A Delsarte–Yudin test of the axes through an eigenspace embedding of the point graph of a generalized quadrangle of order (4, 4) as a ground state of 1/(r² + 2) on ℝP⁴⁹

N = 85 undirected axes in ℝ⁵⁰ act as classical particles. Two at an angle θ have the distance r = sin θ. The energy E sums 1/(r² + 2) over all 3570 pairs, and E₀ is its minimum. The candidate is the axes through the vertices of the point graph of a generalized quadrangle of order (4, 4), which is distance-regular with intersection array {20, 16; 1, 5}, projected on the eigenspace 3 of its adjacency matrix and normalized.

Bounds are rounded outwards (lower ones down, upper ones up). Unlike other decimals, differences from a bound (also as percentages) use its printed value.

A vertex has 20, 64 others at graph distances 1, 2. The eigenvalue equation for the inner products t_i at distance i reads 20t₁ = 3, 1 + 3t₁ + 16t₂ = 3t₁, so they are 3/20, −1/16. Their squares sum to 17/10 over all vertices, which confirms the dimension 85/(17/10) = 50. For axes these inner products are squared.

With t = cos²θ, a pair has f(t) = 1/(3 − t). The zonal polynomials of ℝP⁴⁹ are P₁ = (50t − 1)/49, P₂ = (936t² − 104t + 1)/833, P₃ = (58464t³ − 15120t² + 810t − 5)/44149, … Decimals are calculated from unrounded values, and then rounded.
t | partners n | f | P₁ | P₂ | P₃
1/256 | 64 | 256/767 | −103/6272 | 293/401408 | −4.6732×10⁻⁵
9/400 | 20 | 400/1191 | 1/392 | −1019/980000 | 0.00014126
So E/N = ½ Σ n f = 12824672/913497. The candidate's structure factors S_k = 1 + Σ n P_k are S₁ = 0, S₂ = 114903/112000, S₃ = 0.99983, so it's a 1-design. Any configuration's S_k are sums of squares, and for h = Σ c_k P_k,
2E/N = 85c₀ − h(1) + Σ n (f − h) + Σ_(k≥1) c_k S_k.
A bound needs h ≤ f and c₁, c₂, … ≥ 0.

Interpolating f at its own 1/256, 1/256, 9/400, 9/400 gives Newton coefficients 256/767, 65536/588289, 0.03741428349, 0.01256567036, and h = 0.3355996292 + 0.1131046816 P₁ + 0.03585026325 P₂ + 0.009488946712 P₃. It proves E₀/N ≥ 14.01596, and misses the candidate by (c₂S₂ + c₃S₃)/2 ≈ 0.0231.

With S₁ = 0 the 84 partners have the mean t = 1/120, so Jensen's inequality suggests a tangent nearby. At t = 1/100, f = 100/299 and f′ = 10000/89401, so the tangent is h = 30000/89401 + (9800/89401) P₁. The slack f − h = (10000/89401)(t − 1/100)²/(3 − t) is nonnegative on [0, 1). Hence E₀/N ≥ (85c₀ − h(1))/2 = (85 × 30000/89401 − 39800/89401)/2, and
14.0389928 ≤ E₀/N ≤ 14.0390960.

These bounds differ by 0.0001032, which is 0.18% of the 0.0561 saved over random positions. Of the slack, 43.0% comes from t = 1/256 and 57.0% from t = 9/400.